Free energy of the three-state Potts antiferromagnet on a two-dimensional net with coordination 3, 4 and 5

The infinite net has sites A, B and C in each cell (x,y). The bonds are A–B(1,−1), A–B(1,1), A–C, A–C(0,−1), B–C, C–C(0,1) and their translates, where a bare letter means cell 0. Each site has one of the colours a, b, c, and δᵢⱼ is 1 for equal colours and 0 otherwise. The Boltzmann weight has a factor (1/2)^δᵢⱼ for each bond. Z sums these weights on a box of N sites with free boundaries. Bound p = lim (ln Z)/N, which is −βf per site.

Bounds are rounded outwards (lower ones down, upper ones up). Gaps and percentages come from the printed numbers.

The best product state found is uniform. By Gibbs–Bogoliubov, p is at least any state's entropy plus its mean log weight, here ln 3 + (2/3) ln(1/2), so p ≥ 0.6365.

Order the sites by y, then x, then letter, and write the weight as a product of one factor W per site, which depends on that site and on a few earlier ones, its shield. Summing over the last site turns its W into a number R(shield), and so on backwards, so each site multiplies Z by between min R and max R. Moving a positive factor from some sites in one W to their translates in another leaves p unchanged, and can make R more even. Each site is numbered 0, and its shield 1, 2, … is the first k of its list, but always includes those before the semicolon, with which it interacts.
A: B(1,−1), C(0,−1); A(−1,−1), C(1,−1), A(−1,0), A(0,−1), C(−1,0), B(2,−1), A(1,−1)
B: A(−1,−1); C(−1,0), A, C(0,−1), A(−1,0), A(0,−1), A(−2,0), C(1,−1), C(−2,0)
C: B, A, C(0,−1); A(−1,0), A(0,−1), C(1,−1), C(−1,0), B(2,−1), A(1,−1)
Shield states are listed up to permuting the colours.

With nothing moved, only the sites that interact with site 0 matter.
A: W = (1/2)^(δ₀₁ + δ₀₂), so R(aa) = 1/4 + 2 = 9/4, R(ab) = 2×1/2 + 1 = 2.
B: W = (1/2)^δ₀₁, and R = 1/2 + 2 = 5/2 always.
C: W = (1/2)^(δ₀₁ + δ₀₂ + δ₀₃), so R(aaa) = 1/8 + 2 = 17/8, R(aab) = R(aba) = R(abb) = 1/4 + 1/2 + 1 = 7/4, R(abc) = 3×1/2 = 3/2.
Hence 2 × 5/2 × 3/2 ≤ e^(3p) ≤ 9/4 × 5/2 × 17/8, and 0.671 ≤ p ≤ 0.827.

At k = 1, move factors from 2,3 of C to 0,2 of A.
A: W = (1/2)^(δ₀₁ + δ₀₂) · (6/5)^δ₀₂, so R(aa) = 3/10 + 2 = 23/10, R(ab) = 1/2 + 3/5 + 1 = 21/10.
B: W = (1/2)^δ₀₁, and R = 1/2 + 2 = 5/2 always.
C: W = (1/2)^(δ₀₁ + δ₀₂ + δ₀₃) · (5/6)^δ₂₃, so R(aaa) = 5/48 + 2×5/6 = 85/48, R(aab) = R(aba) = 1/4 + 1/2 + 1 = 7/4, R(abb) = 5/12 + 5/24 + 5/6 = 35/24, R(abc) = 3×1/2 = 3/2.
Hence 21/10 × 5/2 × 35/24 ≤ e^(3p) ≤ 23/10 × 5/2 × 85/48, and 0.678 ≤ p ≤ 0.774.

At k = 2, move factors from 1,2 of A to 0,2 of B and 2,3 of C to 0,2 of A.
A: W = (1/2)^(δ₀₁ + δ₀₂) · (10/11)^δ₁₂ · (6/5)^δ₀₂, so R(aa) = 3/11 + 2×10/11 = 23/11, R(ab) = 1/2 + 3/5 + 1 = 21/10.
B: W = (1/2)^δ₀₁ · (11/10)^δ₀₂, so R(aa) = 11/20 + 2 = 51/20, R(ab) = 1/2 + 11/10 + 1 = 13/5.
C: W = (1/2)^(δ₀₁ + δ₀₂ + δ₀₃) · (5/6)^δ₂₃, so R(aaa) = 5/48 + 2×5/6 = 85/48, R(aab) = R(aba) = 1/4 + 1/2 + 1 = 7/4, R(abb) = 5/12 + 5/24 + 5/6 = 35/24, R(abc) = 3×1/2 = 3/2.
Hence 23/11 × 51/20 × 35/24 ≤ e^(3p) ≤ 21/10 × 13/5 × 85/48, and 0.683 ≤ p ≤ 0.757.

At k = 4, move factors from 1,2 of A to 0,2 of B; 1,3 of B to 3,0 of A; 1,4 of B to 4,0 of C; 2,3 of C to 0,2 of A; 1,2 of C to 0,3 of B and 1,3 of C to 0,4 of B.
A: W = (1/2)^(δ₀₁ + δ₀₂) · (28/31)^δ₁₂ · (49/50)^δ₀₃ · (28/25)^δ₀₂, so R(aaaa) = R(aaab) = 0.248 + 2×0.903 = 2.054, R(aaba) = R(aabb) = R(aabc) = 0.253 + 0.885 + 0.903 = 2.041, R(abaa) = R(abab) = R(abac) = 0.490 + 0.560 + 1 = 2.050, R(abba) = R(abbb) = R(abbc) = 0.500 + 0.549 + 1 = 2.049, R(abca) = R(abcb) = R(abcc) = 0.500 + 0.560 + 0.980 = 2.040.
B: W = (1/2)^δ₀₁ · (31/28)^δ₀₂ · (50/49)^(δ₁₃ + δ₁₄) · (28/25)^(δ₀₃ + δ₀₄), so R(aaaa) = 2.805, R(aaab) = R(aaba) = 2.796, R(aabb) = 2.808, R(aabc) = 0.554 + 2×1.120 = 2.794, R(abaa) = 2.847, R(abab) = R(abba) = 2.857, R(abac) = R(abca) = 2.844, R(abbb) = 0.500 + 1.389 + 1 = 2.889, R(abbc) = R(abcb) = 2.860, R(abcc) = 2.862.
C: W = (1/2)^(δ₀₁ + δ₀₂ + δ₀₃) · (49/50)^δ₀₄ · (25/28)^(δ₁₂ + δ₁₃ + δ₂₃), so R(aaaa) = 0.087 + 2×0.712 = 1.511, R(aaab) = 0.0890 + 0.6975 + 0.7118 ≈ 1.498, R(aaba) = R(abaa) = R(abbb) = 0.219 + 0.446 + 0.893 = 1.558, R(aabb) = R(abab) = R(abba) = 0.223 + 0.438 + 0.893 = 1.554, R(aabc) = R(abac) = R(abbc) = 0.2232 + 0.4464 + 0.8750 ≈ 1.545, R(abca) = R(abcb) = R(abcc) = 0.490 + 2×0.500 = 1.490.
Hence, rounding outwards, 2.040 × 2.793 × 1.490 ≤ e^(3p) ≤ 2.055 × 2.889 × 1.559, and 0.712 ≤ p ≤ 0.742.

Next, arbitrary moved factors are optimized for each side separately, the lower one by a local search. The upper bound is then the Markov entropy decomposition, which replaces the entropy per site by that of a site given its shield. Gaps are relative to Δ = p − 0.6365, the gain over uniformly random states, which is 0.0920 at the midpoint of the best bounds.
k | shield states | p ≥ | p ≤ | gap/Δ | time
1 | 8 | 0.685 | 0.771 | 93% | 0.08 s
2 | 9 | 0.691 | 0.753 | 67% | 0.09 s
3 | 15 | 0.708 | 0.753 | 49% | 0.09 s
4 | 42 | 0.722 | 0.734 | 13% | 0.1 s
5 | 123 | 0.7259 | 0.7312 | 5.8% | 0.1 s
6 | 366 | 0.7271 | 0.7303 | 3.5% | 0.3 s
7 | 1,095 | 0.72802 | 0.72885 | 0.90% | 0.9 s
8 | 3,282 | 0.72824 | 0.72870 | 0.50% | 5 s
9 | 9,843 | 0.72838 | 0.72858 | 0.22% | 36 s

Adding C(1,−1) for A, C(0,−1) for B and A(−1,0) for C at k = 4 divides the gap by 3.8, while adding A(−1,−1) for A and A for B at k = 3 removes 27% of it. The Bethe approximation, 0.7340, lies 5.9% of Δ above the best upper bound. At k = 6, the upper bound is 0.827 with nothing moved, no better with one-site factors, 0.7346 with pairs and 0.7303 with triples, as with all factors.

The local distribution that attains the k = 9 upper bound has, uncertified, ⟨δᵢⱼ⟩ = 0.210, against 0.333 in the product state. With the weight (1/2)^(δᵢⱼ) changed to w^(δᵢⱼ), the bounds on p are these.
w | product state ≥ | k = 6 ≥ | k = 6 ≤
1/5 | 0.157 | 0.419 | 0.462
1/3 | 0.369 | 0.572 | 0.587
2/5 | 0.487 | 0.6377 | 0.6456
1/2 | 0.636 | 0.7271 | 0.7303
3/5 | 0.758 | 0.8094 | 0.8106
2/3 | 0.828 | 0.86153 | 0.86202
4/5 | 0.949 | 0.960363 | 0.960415